He⁺ in a harmonic well and in an electric field of 0.04, m = 2: a two-sided bound from Temple's inequality, and the terms that raise the lower bound

An electron moves at distance r from a nucleus of charge 2 fixed at the origin. A harmonic trap centred on the origin has frequency 0.08 along z and 0 across. An electric field of 0.04 is parallel to z. E is the lowest level with angular momentum 2 about the z axis. In atomic units
  H = −∇²/2 + V, with V = −2/r + z/25 + 2z²/625.
The task is to bound E from both sides, without a basis set. Proved bounds are rounded outwards at each step, starting from unrounded values. The window and the final percentages come from the printed energies, and a number after “at most” is rounded up.

The configurations are |z| ≤ r. The lowest state is unique and has no nodes beyond those that its symmetry forces, so it is χ times a function of r and z, where χ = (x + iy)². As ∇²χ = 0, ∇²(χf) = χΔf, where Δf = ∇²f + 2∇χ·∇f/χ. Then
  |∇r|² = 1, |∇z|² = 1, ∇r·∇z = z/r, Δr = 6/r, Δz = 0.

Let E₁ be the next level among states of this form, or the start of their continuum if there is none. On these states (H − E)(H − E₁) ≥ 0, as no level lies between. For a trial state with mean ⟨H⟩ < E₁ and variance σ² = ⟨H²⟩ − ⟨H⟩², that gives
  ⟨H⟩ − σ²/(E₁ − ⟨H⟩) ≤ E ≤ ⟨H⟩ (Temple's inequality).
E₁ may be replaced by a proved lower bound that is still above ⟨H⟩, but not by a variational estimate, which is too high. So first bound E₁ from below.

Share the kinetic energy between K = −κ∇²/2 − 2/r and L = −η²∇²/2 + z/25 + 2z²/625, with κ + η² = 1.
Take K first. This is hydrogen-like, with levels −2/(κn²), and among all states with this angular momentum about the axis there is one with n = 3 below those with n = 4. So its two lowest levels are at least K₀ = −2/(9κ) and K₁ = −1/(8κ).
Now take L. This is an oscillator with frequencies 0 across the axis and 0.08η along it, whose potential is lowest at −0.125. Motion across the axis is free, so the spectrum is continuous from its lowest point. So its two lowest levels are at least L₀ = 0.04η − 0.125 and L₁ = 0.04η − 0.125.
By Weyl's inequality, E₁ is at least K₁ + L₀ and at least K₀ + L₁. Scan η from 0 to 0.95 in steps of 0.05. Some of the results, including the best, are:
  η | K₁ + L₀ | K₀ + L₁
  0 | −0.2500 | −0.3473
  0.3 | −0.2504 | −0.3573
  0.6 | −0.2964 | −0.4483
  0.9 | −0.7469 | −1.2586
  0.15 | −0.2469 | −0.3464
The best is η = 0.15, which proves E₁ ≥ −0.2469.

Another way is to use 1/r ≤ 1/ρ, where ρ is the distance from the axis. The motions along and across the axis then separate. Across it, there is a two-dimensional hydrogen-like atom, with levels −2/n², and with this angular momentum the lowest two have n = 5/2 and 7/2, and are −8/25 and −8/49. Along it, there is an oscillator of frequency 0.08, whose two lowest levels of this symmetry are −0.085 and −0.005. Exciting one or the other gives at least −0.2483 or −0.3250, which proves E₁ ≥ −0.3250.

The better of these is E₁ ≥ −0.2469. Now take ψ = χP exp(−S). For any function g,
  H(χg exp(−S)) = χ(Wg + ∇S·∇g − Δg/2) exp(−S), with W = V + ΔS/2 − |∇S|²/2.
The variance is the mean square of Hψ/ψ − ⟨H⟩, the deviation of the local energy. Each round shows how much of it lies in a few regions, but chooses its term by scanning a fixed list of 16 terms for P and 3 for S, with S limited to three terms in all. A constant in a denominator is tried at two values, and the better is used. Terms are ranked by the lower bound that they give, or by ⟨H⟩ if they give none. The best term, one of the next four, the one with the lowest ⟨H⟩ and a few drawn at random are shortlisted and optimized more thoroughly, and the best of them is kept. A large variational calculation, which is no part of the proof, is done first to set the regions and the constants, to measure gains and to judge when to stop.
The tables below are only computed. Those of the shortlists use unrounded values, and leave out near-ties with the best. For each state that is kept, P is optimized again after S is rounded, and ⟨H⟩ and σ² are enclosed by quadrature with rigorous error bounds.

Start with S = 0.7r and P = 1. The local energy is
  W = 0.1/r − 0.245 + 0.04z + 0.0032z²,
so its mean and variance follow from those of its terms, which are shown rounded:
  term | mean | covariances with the terms so far
  1/r | 0.2333 | 0.01089
  z | 0.000 | 0.0000, 4.082
  z² | 4.082 | −0.2381, 0.00, 45.81
Then ⟨H⟩ ≈ −0.20861 and σ² ≤ 0.00696. As ⟨H⟩ is above −0.2469, this gives no lower bound yet.

Round 1. Of four regions, which may overlap, those with the most variance are:
  region | probability | share of σ² | mean deviation there
  r < 3 | 13% | 3% | 0.010
  r > 10 | 1% | 7% | 0.03
  z > 0.3 | 43% | 61% | 0.072
With S = αr, some shortlisted terms for P have these values of ∇S·∇g − Δg/2:
  g = z⁴: 4αz⁴/r − 6z²
  g = r²z: 3αrz − 9z
  g = z³/r: −3z/r + 5z³/r³ + 2αz³/r²
  g = z: αz/r
With all the parameters optimized again for each shortlisted term:
  term | its coefficient | ⟨H⟩ | σ² | lower bound
  z⁴ in P | −0.00013 | −0.20925 | 0.00637 | none
  z in S | 0.23 | −0.25171 | 6.44×10⁻⁴ | −0.386
  r²z in P | −0.0026 | −0.23037 | 0.00711 | none
  z³/r in P | −0.043 | −0.22499 | 0.00763 | none
  z in P | −0.20 | −0.24785 | 0.00192 | −2.26
Keep z in S. Rounded, S = 0.66r + 0.24z and P = 1.
Then ⟨H⟩ ≈ −0.251674 and σ² ≤ 6.48×10⁻⁴. Temple's correction is at most 6.48×10⁻⁴/0.00477 ≤ 0.136, which proves −0.388 ≤ E ≤ −0.25167.

Round 2. Of four regions, which may overlap, those with the most variance are:
  region | probability | share of σ² | mean deviation there
  r > 10 | 8% | 41% | 0.001
  z < −6 | 10% | 33% | 0.014
  z > 0.3 | 12% | 25% | 0.017
With S = αr + βz, some shortlisted terms for P have these values of ∇S·∇g − Δg/2:
  g = z⁴: −6z² + 4αz⁴/r + 4βz³
  g = z²: −1 + 2αz²/r + 2βz
  g = rz: −4z/r + 2αz + βr + βz²/r
  g = r²z²: −r² − 11z² + 4αrz² + 2βr²z + 2βz³
With all the parameters optimized again for each shortlisted term:
  term | its coefficient | ⟨H⟩ | σ² | lower bound
  z⁴ in P | −0.0000093 | −0.25237 | 5.48×10⁻⁴ | −0.3525
  z² in P | −0.0037 | −0.25331 | 3.89×10⁻⁴ | −0.3141
  rz in P | −0.019 | −0.25232 | 4.88×10⁻⁴ | −0.3424
  r²z² in P | −0.0000072 | −0.25237 | 5.46×10⁻⁴ | −0.3522
  z² in S | 0.012 | −0.25434 | 2.48×10⁻⁴ | −0.2877
Keep z² in S. Rounded, S = 0.6r + 0.3z + 0.012z² and P = 1.
Then ⟨H⟩ ≈ −0.254340 and σ² ≤ 2.49×10⁻⁴. Temple's correction is at most 2.49×10⁻⁴/0.00743 ≤ 0.0336, which proves −0.2880 ≤ E ≤ −0.25433.

Round 3. Of four regions, which may overlap, those with the most variance are:
  region | probability | share of σ² | mean deviation there
  r < 3 | 4% | 40% | −0.027
  r > 10 | 10% | 16% | −0.007
  z > 0.3 | 8% | 49% | −0.006
With S = αr + βz + γz², some shortlisted terms for P have these values of ∇S·∇g − Δg/2:
  g = z³: −3z + 3αz³/r + 3βz² + 6γz³
  g = rz: −4z/r + 2αz + βr + βz²/r + 2γrz + 2γz³/r
  g = r³: −12r + 3αr² + 3βrz + 6γrz²
  g = r²: −7 + 2αr + 2βz + 4γz²
With all the parameters optimized again for each shortlisted term:
  term | its coefficient | ⟨H⟩ | σ² | lower bound
  z³ in P | 0.00020 | −0.25440 | 2.41×10⁻⁴ | −0.2865
  rz in P | −0.016 | −0.25489 | 7.36×10⁻⁵ | −0.2641
  r³ in P | 0.00019 | −0.25446 | 2.40×10⁻⁴ | −0.2862
  r² in P | 0.013 | −0.25454 | 2.10×10⁻⁴ | −0.2820
Keep rz in P. Rounded, S = 0.63r + 0.21z + 0.012z² and P = 1 − 0.016rz.
Then ⟨H⟩ ≈ −0.254872 and σ² ≤ 7.46×10⁻⁵. Temple's correction is at most 7.46×10⁻⁵/0.00797 ≤ 0.00937, which proves −0.26425 ≤ E ≤ −0.25487.

Round 4. Of four regions, which may overlap, those with the most variance are:
  region | probability | share of σ² | mean deviation there
  r < 3 | 5% | 20% | −0.007
  r > 10 | 10% | 31% | −0.005
  z > 0.3 | 9% | 36% | −0.005
With S = αr + βz + γz², some shortlisted terms for P have these values of ∇S·∇g − Δg/2:
  g = r: −3/r + α + βz/r + 2γz²/r
  g = rz²: −r − 5z²/r + 3αz² + 2βrz + βz³/r + 4γrz² + 2γz⁴/r
  g = z²: −1 + 2αz²/r + 2βz + 4γz²
  g = z²/r: −1/r + 4z²/r³ + αz²/r² + 2βz/r − βz³/r³ + 4γz²/r − 2γz⁴/r³
With all the parameters optimized again for each shortlisted term:
  term | its coefficient | ⟨H⟩ | σ² | lower bound
  r in P | no gain (meaning under about 1% of what is left to gain)
  rz² in P | 0.0021 | −0.255115 | 2.40×10⁻⁵ | −0.25804
  z² in P | 0.010 | −0.255009 | 3.57×10⁻⁵ | −0.25942
  z²/r in P | 0.021 | −0.254933 | 6.20×10⁻⁵ | −0.26266
  z²/(10 + r) in P | 0.12 | −0.254965 | 4.70×10⁻⁵ | −0.26079
Keep rz² in P. Rounded, S = 0.64r + 0.18z + 0.015z² and P = 1 − 0.021rz + 0.002rz².
Then ⟨H⟩ ≈ −0.255096 and σ² ≤ 2.47×10⁻⁵. Temple's correction is at most 2.47×10⁻⁵/0.00819 ≤ 0.00302, which proves −0.25812 ≤ E ≤ −0.25509.

Round 5. Of four regions, which may overlap, those with the most variance are:
  region | probability | share of σ² | mean deviation there
  r < 3 | 5% | 17% | −0.0026
  r > 10 | 11% | 39% | −0.0037
  z > 0.3 | 9% | 31% | −0.0015
With S = αr + βz + γz², some shortlisted terms for P have these values of ∇S·∇g − Δg/2:
  g = z³/r: −3z/r + 5z³/r³ + 2αz³/r² + 3βz²/r − βz⁴/r³ + 6γz³/r − 2γz⁵/r³
With all the parameters optimized again for each shortlisted term:
  term | its coefficient | ⟨H⟩ | σ² | lower bound
  r² in P | 0.0025 | −0.255137 | 1.56×10⁻⁵ | −0.25703
  z³/r in P | −0.0037 | −0.255127 | 1.99×10⁻⁵ | −0.25755
  r in P | no gain
  r³ in P | 0.00020 | −0.255182 | 1.33×10⁻⁵ | −0.25679
Keep r³ in P. Rounded, S = 0.65r + 0.17z + 0.014z² and P = 1 − 0.025rz + 0.002rz² + 0.0002r³.
Then ⟨H⟩ ≈ −0.255180 and σ² ≤ 1.36×10⁻⁵. Temple's correction is at most 1.36×10⁻⁵/0.00828 ≤ 0.00165, which proves −0.25684 ≤ E ≤ −0.25518.

Round 6. Of four regions, which may overlap, those with the most variance are:
  region | probability | share of σ² | mean deviation there
  r > 10 | 12% | 46% | −0.0018
  z < −6 | 11% | 35% | −0.0011
  z > 0.3 | 8% | 27% | −0.0036
With S = αr + βz + γz², some shortlisted terms for P have these values of ∇S·∇g − Δg/2:
  g = z⁴: −6z² + 4αz⁴/r + 4βz³ + 8γz⁴
  g = z: αz/r + β + 2γz
  g = r²z: −9z + 3αrz + βr² + 2βz² + 2γr²z + 4γz³
With all the parameters optimized again for each shortlisted term:
  term | its coefficient | ⟨H⟩ | σ² | lower bound
  z⁴ in P | −0.00011 | −0.255193 | 9.87×10⁻⁶ | −0.25638
  z in P | 0.026 | −0.255197 | 1.17×10⁻⁵ | −0.25661
  z³/r in P | −0.0030 | −0.255188 | 1.08×10⁻⁵ | −0.25649
  r²z in P | −0.00053 | −0.255201 | 1.10×10⁻⁵ | −0.25653
Keep z⁴ in P, although r²z in P gives a lower ⟨H⟩. Rounded, S = 0.65r + 0.17z + 0.012z² and P = 1 − 0.024rz + 0.002rz² + 0.0002r³ − 0.00012z⁴.
Then ⟨H⟩ ≈ −0.255192 and σ² ≤ 9.99×10⁻⁶. Temple's correction is at most 9.99×10⁻⁶/0.00829 ≤ 0.00121, which proves −0.25641 ≤ E ≤ −0.25519.
Only six rounds were planned, so stop here.

The window is 0.0012 wide. The large variational calculation gives E ≈ −0.25523 and E₁ ≤ −0.1991 (computed). So 97% of the window lies below E, and a better bound on E₁ could cut Temple's correction by at most 86%.